Weighted cluster bounds for the Hubbard model on a two-dimensional net with four-rings, 10-rings and three sites per cell at n = 4/9

Spin-½ electrons move on an infinite two-dimensional lattice with sites A, B and C in each cell. Each cell's bonds, with the far end's cell offset in brackets, are of four types:
  α: A–B
  β: B–C
  γ: A–A(0,1)
  δ: B–C(1,1), C–B(1,1)
Coordination numbers are 3 for A and C, and 4 for B.

  H = −Σ_bonds t T_ij + Σ_sites U d_i,

with T_ij = Σ_σ (c†_iσ c_jσ + h.c.), n_i = n_i↑ + n_i↓ and d_i = n_i↑ n_i↓. Here t = 1 and U = 6. There are n = 4/9 electrons per site, or 4/3 per cell, and e is the ground-state energy per site. How well do clusters of 2 to 8 sites, and stars, bound e from below?

Bounds are rounded outwards (lower ones down, upper ones up), and levels are rounded down unless marked “about”. Unless stated otherwise, gaps and percentages come from the printed numbers.

Single bonds. Sharing each site's terms equally among its bonds writes H − μ Σ n_i, with μ = −3, as a sum of two-site operators h.
  α, 1 per cell (1 = A, 2 = B): h = −T_12 + 2 d_1 + 1.5 d_2 + n_1 + 0.75 n_2. With N = 0 to 4 electrons the lowest levels are 0, 0.875 − 0.125√65 ≥ −0.1328, 0.4173, 4.375 − 0.125√73 ≥ 3.3069 and 7.
  β, 1 per cell (1 = B, 2 = C): h = −T_12 + 1.5 d_1 + 2 d_2 + 0.75 n_1 + n_2. The levels are 0, 0.875 − 0.125√65 ≥ −0.1328, 0.4173, 4.375 − 0.125√73 ≥ 3.3069 and 7.
  γ, 1 per cell (1 = A, 2 = A): h = −T_12 + 2(d_1 + d_2) + (n_1 + n_2). The levels are 0, 0, 3 − √5 ≥ 0.7639, 4 and 8.
  δ, 2 per cell (1 = B, 2 = C): the same h as β.
A cell has ⟨Σ n_i⟩ = 4/3, so e ≥ [−0.1328 − 0.1328 + 0 + 2 × (−0.1328) − 3 × 4/3]/3 = −1.5104.

Stars. Give each site its own terms, with μ = −0.5, and half of each of its bonds. Its neighbours then enter through a single orbital 2, with hopping ½√(Σt²).
  A: Σt² = 3 × 1², so h = −√0.75 T_12 + 6 d_1 + 0.5 n_1, with lowest levels 0, 0.25 − 0.25√13 ≥ −0.6514, −1.0777, 3.75 − 0.25√181 ≥ 0.3865 and 7 for N = 0 to 4.
  B: Σt² = 4 × 1², so h = −T_12 + 6 d_1 + 0.5 n_1, with lowest levels 0, 0.25 − 0.25√17 ≥ −0.7808, −1.2908, 3.75 − 0.25√185 ≥ 0.3496 and 7 for N = 0 to 4.
  C: Σt² = 3 × 1², so h = −√0.75 T_12 + 6 d_1 + 0.5 n_1, with lowest levels 0, 0.25 − 0.25√13 ≥ −0.6514, −1.0777, 3.75 − 0.25√181 ≥ 0.3865 and 7 for N = 0 to 4.
So e ≥ [−1.0777 − 1.2908 − 1.0777 − 0.5 × 4/3]/3 ≥ −1.3710.

Upper bounds come from trial states. Uncorrelated sites, filled at random so as to minimize just the on-site terms, have energy 0. A Hartree–Fock state in a doubled cell (local spins up to 0.16, hardly any net spin) gives e ≤ −0.8262. Separate strips holding 17/20 of the bonds, in matrix-product states of bond dimension 120, give e ≤ −0.8543. A gap is the distance from a lower bound to −0.8543, relative to the energy 0.8543 gained over the uncorrelated sites.

Anderson's clusters. Averaging a ground state over the lattice's symmetries keeps its energy and gives equivalent terms equal means. So if a cluster operator h has the same total coefficient, for each type of term, as one cell of H − μ Σ n_i, then 3e − (4/3)μ = ⟨h⟩, which is at least the lowest level λ of h over all sectors of particle number and Sᶻ. Each bound has its own best μ, and a cluster's means refer to a mixture of the lowest states of h with the right density. Several clusters (I, II, …) may share h, and then their λ add. In equal sharing, each of them counts once for every symmetric copy that it has per cell. The table gives the lower bound on e when each total is shared equally, and when the shares are optimized. Sites are named by position, so B10 is site B of cell (1,0).
row | sites | shape | bonds | largest sector | equal weights | optimized | gap | seconds
(a) | A00 B00 C00; A00 B00 C11; A00 B00 A01 | path; path; path | 1α 1β; 1α 1δ; 1α 1γ | 9 | −1.5541 | −1.3800 | 62% | 0.1
(b) | A00 B00 A01; B00 C00 B11 | path; path | 1α 1γ; 1β 1δ | 9 | −1.4229 | −1.3487 | 58% | 0.1
(c) | A00 B00 C00 B11; A00 B00 C00 A01 | path; path | 1α 1β 1δ; 1α 1β 1γ | 36 | −1.5760 | −1.3393 | 57% | 0.2
(d) | A00 B00 C00 C11; A00 A01 B01 A02 | star; star | 1α 1β 1δ; 1α 2γ | 36 | −1.4947 | −1.3179 | 54% | 0.1
(e) | A00 B00 C00 A01 B11 | path | 1α 1β 1γ 1δ | 100 | −1.3279 | −1.3061 | 53% | 0.1
(f) | A00 B00 C00 A01 C11 | tree | 1α 1β 1γ 1δ | 100 | −1.3455 | −1.2961 | 52% | 0.1
(g) | A00 B00 C00 A01 B11 C11 | 4-ring, two dangling sites | 1α 2β 1γ 2δ | 400 | −1.2521 | −1.2270 | 44% | 0.3
(h) | C00 A10 A11 B11 C11 C22 | tree | 1α 1β 1γ 2δ | 400 | −1.2221 | −1.2142 | 42% | 0.2
(i) | A00 B00 C00 A01 A11 B11 C11 | 4-ring, three dangling sites | 2α 2β 1γ 2δ | 1225 | −1.2775 | −1.2214 | 43% | 1
(j) | C00 A10 A11 B11 C11 A12 C22 | tree | 1α 1β 2γ 2δ | 1225 | −1.2167 | −1.1848 | 39% | 0.8
(k) | B00 C00 A10 A11 B11 C11 B22 C22 | two 4-rings, two dangling sites | 1α 3β 1γ 4δ | 4900 | −1.1969 | −1.1210 | 31% | 6
With equal weights (c), (d) and (i) each lose to some smaller cluster. Optimized, (j) with 7 sites beats every equal-weight row. At equal size, optimized (h) beats (g) and (j) beats (i) despite having fewer bonds.

Number the sites as listed, from 1. Row (a) has bonds α 12, β 23 in I, α 12, δ 23 in II and α 12, γ 13 in III. Its optimized weights, at μ = −2.22, round to
  h on I = −0.31 T_12 − T_23 + 1.6 d_1 + 1.91 d_2 + 2 d_3 + 0.1 n_1 + 0.74 n_2 + 0.74 n_3.
  h on II = −0.61 T_12 − 2 T_23 + 3.19 d_1 + 3.83 d_2 + 4 d_3 + 0.21 n_1 + 1.47 n_2 + 1.48 n_3.
  h on III = −0.08 T_12 − T_13 + 0.84 d_1 + 0.37 d_3 + 0.26 d_2 + 0.99 n_1 + 0.92 n_3 + 0.01 n_2.
With 0, 1, 2, … electrons the lowest levels are about 0.00, −0.368, −0.371, 0.27, 1.96, 4.95, 8.67 on I; 0.00, −0.733, −0.729, 0.55, 3.92, 9.90, 17.34 on II; 0.00, −0.080, −0.077, 0.15, 0.45, 2.71, 5.31 on III. The proved minima give e ≥ [−0.3711 − 0.7326 − 0.0804 − 2.22 × 4/3]/3 ≥ −1.3814. A separate certificate, not shown, has less rounded coefficients, and its own minima over all particle numbers give −1.3800.

Row (g) has bonds α 12, β 23 56, γ 14, δ 26 35. Its optimized weights, at μ = −1.62, round to
  h = −T_12 − 0.62 T_23 − 0.38 T_56 − T_14 − 1.5 T_26 − 0.5 T_35 + 4.85 d_1 + 1.15 d_4 + 4.84 d_2 + 1.16 d_5 + 2.36 d_3 + 3.64 d_6 + n_1 + 0.62 n_4 + 1.31 n_2 + 0.31 n_5 + 0.52 n_3 + 1.1 n_6.
The levels are about 0.00, −0.98, −1.523, −1.520, −1.14, −0.25, 1.09, 2.83, 5.70, 8.71, 13.59, 20.08, 27.72. The proved minimum gives e ≥ [−1.5228 − 1.62 × 4/3]/3 = −1.2276. A separate certificate with less rounded coefficients gives −1.2270.

Row (h) has bonds α 34, β 45, γ 23, δ 14 46. Its optimized weights, at μ = −1.29, round to
  h = −T_34 − T_45 − T_23 − 2(T_14 + T_46)/2 + 1.19 d_2 + 4.81 d_3 + 6 d_4 + 4(d_1 + d_6)/2 + 2 d_5 + 0.5 n_2 + 0.79 n_3 + 1.29 n_4 + 0.86(n_1 + n_6)/2 + 0.43 n_5.
The levels are about 0.00, −1.22, −1.922, −1.922, −1.47, −0.81, 0.26, 2.48, 4.76, 7.45, 11.29, 17.53, 25.74. The proved minimum gives e ≥ [−1.9224 − 1.29 × 4/3]/3 ≥ −1.2142.

Row (j) has bonds α 34, β 45, γ 23 36, δ 14 47. In its certificate, at μ = −1.39, h is the sum over rows of the coefficient times the average of the operators.
operators | equal share | mean at equal shares (uncertified) | optimized coefficient, rounded
d_i on A, total 6:
  d_2, d_6 | 2/3 | 0.002 | 1.15
  d_3 | 1/3 | 0.04 | 4.85
d_i on C, total 6:
  d_1, d_7 | 2/3 | 0.01 | 4
  d_5 | 1/3 | 0.01 | 2
n_i on A, total 1.39:
  n_2, n_6 | 2/3 | 0.29 | 0.51
  n_3 | 1/3 | 0.59 | 0.88
n_i on C, total 1.39:
  n_1, n_7 | 2/3 | 0.39 | 0.93
  n_5 | 1/3 | 0.39 | 0.46
The terms that leave no choice add −T_34 − T_45 − (T_23 + T_36)/2 − 2(T_14 + T_47)/2 + 6 d_4 + 1.39 n_4.
The levels are about 0.00, −1.12, −1.702, −1.701, −1.58, −1.07, −0.38, 0.39, 1.42, 3.29, 5.61, 7.95, 11.78, 18.04, 26.34. The proved minimum gives e ≥ [−1.7019 − 1.39 × 4/3]/3 ≥ −1.1851. A separate certificate with less rounded coefficients gives −1.1848. Equal weights let ⟨n_3⟩ exceed ⟨n_2⟩ by 0.30, and the optimum brings both to about 0.39.

Reweighting (j) gains 0.0319, or 8.8% of its gap at equal weights. By the unrounded bounds of separate runs, reweighting only n_i gives 78% of that gain and only d_i gives 55%.

The gap 0.3305 of (j) splits among the terms of H by the difference of their uncertified means:
term | coefficient per site | mean in the bound | in the best trial state | part of the gap
T_ij on α bonds | −1/3 | 0.621 | 0.639 | −0.006
T_ij on β bonds | −1/3 | 0.870 | 0.769 | 0.034
T_ij on γ bonds | −1/3 | 0.644 | 0.453 | 0.064
T_ij on δ bonds | −2/3 | 0.870 | 0.461 | 0.273
d_i on A | 2 | 0.008 | 0.009 | 0.002
d_i on B | 2 | 0.033 | 0.019 | −0.028
d_i on C | 2 | 0.014 | 0.010 | −0.008

Result: −1.1210 ≤ e ≤ −0.8543, a gap of 31%. The lower bound comes from row (k), by a separate certificate that is not shown. The best mean-field energy found, −0.8262, is too high by 0.0281 to 0.2948.